Exact dimer ground states of a spin-(2, 2, ½, ½) chain with two dimers per cell

Each cell n ∈ ℤ has spins aₙ, bₙ, cₙ and dₙ of lengths 2, 2, ½ and ½ (ħ = 1), in that order. With Tₙ = aₙ + bₙ and Uₙ = cₙ + dₙ,

H = D + λV, D = Σₙ [0.5 Tₙ² + Uₙ²], V = Σₙ [cₙ·Tₙ − cₙ₊₁·Uₙ].

Singlets on these dimers have energy 0. Bracket the range −λ₋ ≤ λ ≤ λ₊ in which no state is lower.

Bounds are rounded outwards (lower ones down, upper ones up). Percentages come from the printed bounds.

If C is a spin, or a sum of spins, outside a dimer of total spin T, and has length at most ℓ, then −r T²/2 ≤ C·T ≤ ℓ T²/2, with r = 1 for ℓ = ½ and ℓ + 1 otherwise, the triplet being the worst case. H ≥ 0 as long as each dimer's term in D pays for its terms in λV.

For λ > 0, the terms of V, grouped by dimer, obey cₙ·Tₙ ≥ −Tₙ²/2 and −cₙ₊₁·Uₙ ≥ −(1/2) Uₙ²/2, so λ₊ ≥ 1. H is also the sum of the translates of

0.5 T₂² + 0.4 U₁² + 0.6 U₂² + λ[c₂·T₂ − c₂·U₁],

which on c₁…d₂ first turns negative at |λ| = 1.6432 for total spin 0, 1.6564 for 1, 2.3842 for 2 and 3.2323 for 3 (and no sooner for any other), so λ₊ ≥ 1.643.

Any state with ⟨λV⟩ < 0 wins once |λ| > ⟨D⟩/|⟨V⟩|. Trial states that gained little or nothing are left out. As a product state that repeats every two cells, couple a₁ + c₁ (spin 5/2) with b₁ to total spin ½, pointing up, so that ⟨a₁·b₁⟩ = −28/5, ⟨b₁·c₁⟩ = −7/5, ⟨aᶻ₁⟩ = 14/15, ⟨cᶻ₁⟩ = 7/30 and ⟨bᶻ₁⟩ = −2/3; couple d₁ + c₂ (spin 1) with d₂ to total spin ½, pointing up, so that, for example, ⟨d₁·d₂⟩ = −1/2, ⟨dᶻ₁⟩ = 1/3 and ⟨dᶻ₂⟩ = −1/6; couple a₂ with b₂ to a singlet, so that ⟨a₂·b₂⟩ = −6. Per cell this has ⟨D⟩ = 23/18 and ⟨V⟩ = −23/60, so λ₊ ≤ 10/3. The best state of a finite run, with singlets elsewhere, gives λ₊ ≤ 2 on a₁…d₁ (total spin 1) and 1.8588 on a₁…d₂ (1). Matrix-product states of bond dimension χ give λ₊ ≤ 1.8344/1.0303 ≤ 1.7805 (χ = 16) and 1.8563/1.0449 ≤ 1.7766 (χ = 32). The shares printed above for c₁…d₂ are rounded, so its optimized bound below is higher. Sharing each term among its copies in a cluster, equally or optimally, gives these lower bounds on λ₊:

best cluster tried of each length | equal shares | optimized | short of 1.7766 by | time
c₁…c₂ | 0.9999 | 0.9999 | 44% | 0.03 s
c₁…d₂ | 1.561 | 1.649 | 7.2% | 0.05 s
a₁…c₂ | 0.9999 | 1.739 | 2.1% | 0.5 s
a₁…d₂ | 1.616 | 1.739 | 2.1% | 2 s

So 1.739 ≤ λ₊ ≤ 1.7766. The lower bound comes from the row a₁…c₂, and the upper from the state with χ = 32, by separate certificates that are not printed.

For λ < 0, the terms of −V, grouped by dimer, obey −cₙ·Tₙ ≥ −(1/2) Tₙ²/2 and cₙ₊₁·Uₙ ≥ −Uₙ²/2, so λ₋ ≥ 2.

As a product state that repeats every cell, couple a₁ with b₁ to a singlet, so that ⟨a₁·b₁⟩ = −6; couple d₁ with c₂ to a singlet, so that ⟨d₁·c₂⟩ = −3/4. Per cell this has ⟨D⟩ = 3/2 and ⟨V⟩ = 3/4, so λ₋ ≤ 2. So λ₋ = 2 exactly.